A bound from hypervirial identities for a linear-plus-cubic potential in three dimensions

(a) A particle in three dimensions has H = −∇² + V with V = r³ + 2r (ħ²/2m = 1). E₀ is its lowest energy with angular momentum ℓ = 3. Bound E₀ from below using only the relations between the moments of an eigenstate.
(b) As in (a), with V = 4r³ + 2r.

Bounds are rounded outwards (lower ones down, upper ones up). Gaps and percentages come from the rounded numbers as printed.

(a) Writing ψ = r³Yf(r), with Y a spherical harmonic, makes f a radial function in 9 dimensions, with ∇²f = f″ + 8f′/r and weight r⁸.

In an eigenstate the commutator of H with rⁿ⁺¹ d/dr averages to zero. Eliminating f′² by the equation of motion leaves E⟨rⁿ⟩ = ⟨rⁿV + rⁿ⁺¹V′/(2n + 2)⟩ − (n(n − 7)(n + 7)/(4(n + 1)))⟨rⁿ⁻²⟩. A combination of these reads E⟨w⟩ = ⟨wU⟩, and if its weight w(r) is positive then E ≥ inf U.

Here
  n = 0: E = ⟨5r³/2 + 3r⟩
  n = 1: E⟨r⟩ = ⟨7r⁴/4 + 5r²/2 + 6/r⟩
The weight w = r + 1/4 gives wU = 7r⁴/4 + 5r³/8 + 5r²/2 + 3r/4 + 6/r, and
  r(4r + 1)(U − 9) = 7r⁵ + 5r⁴/2 + 10r³ − 33r² − 9r + 24 = (r − 1)²(7r³ + 33r²/2 + 36r + 45/2) + 3/2 ≥ 0
so E₀ ≥ 9.

Upper bound. The mean energy of any trial state is at least E₀. The state f = e^(−a²r²/2) has ⟨rⁿ⁺²⟩/⟨rⁿ⟩ = (n + 9)/(2a²) and ⟨r⟩ = 128/(35√π·a), and kinetic energy 9a²/2. So ⟨H⟩ = 9a²/2 + 128/(7√π·a³) + 256/(35√π·a), which has a minimum near a = 1.34, and a = 4/3 gives E₀ ≤ 8 + 54/(7√π) + 192/(35√π) = 8 + 66/(5√π) < 15.448.

So 9.000 ≤ E₀ ≤ 15.448, a gap of 42% of the height above the bottom of the well. Numerically (uncertified) E₀ ≈ 15.4392. On the same scale the lower bound misses it by 42%, and the upper by 0.057%.

(b) Here
  n = 1: E⟨r⟩ = ⟨7r⁴ + 5r²/2 + 6/r⟩
The weight w = r gives wU = 7r⁴ + 5r²/2 + 6/r, and
  r²(U − 14) = 7r⁵ + 5r³/2 − 14r² + 6 = (r − 5/6)²(7r³ + 35r²/3 + 205r/12 + 145/27) + (r − 3/2)² + 113r/1296 + 5/243 ≥ 0
so E₀ ≥ 14.

Upper bound. The state f = e^(−a²r²/2) has ⟨rⁿ⁺²⟩/⟨rⁿ⟩ = (n + 9)/(2a²) and ⟨r⟩ = 128/(35√π·a), and kinetic energy 9a²/2. So ⟨H⟩ = 9a²/2 + 512/(7√π·a³) + 256/(35√π·a), which has a minimum near a = 1.72, and a = 5/3 gives E₀ ≤ 25/2 + 13824/(875√π) + 768/(175√π) < 23.89.

So 14.00 ≤ E₀ ≤ 23.89, a gap of 42% of the height above the bottom of the well. Numerically (uncertified) E₀ ≈ 23.799. On the same scale the lower bound misses it by 41%, and the upper by 0.38%.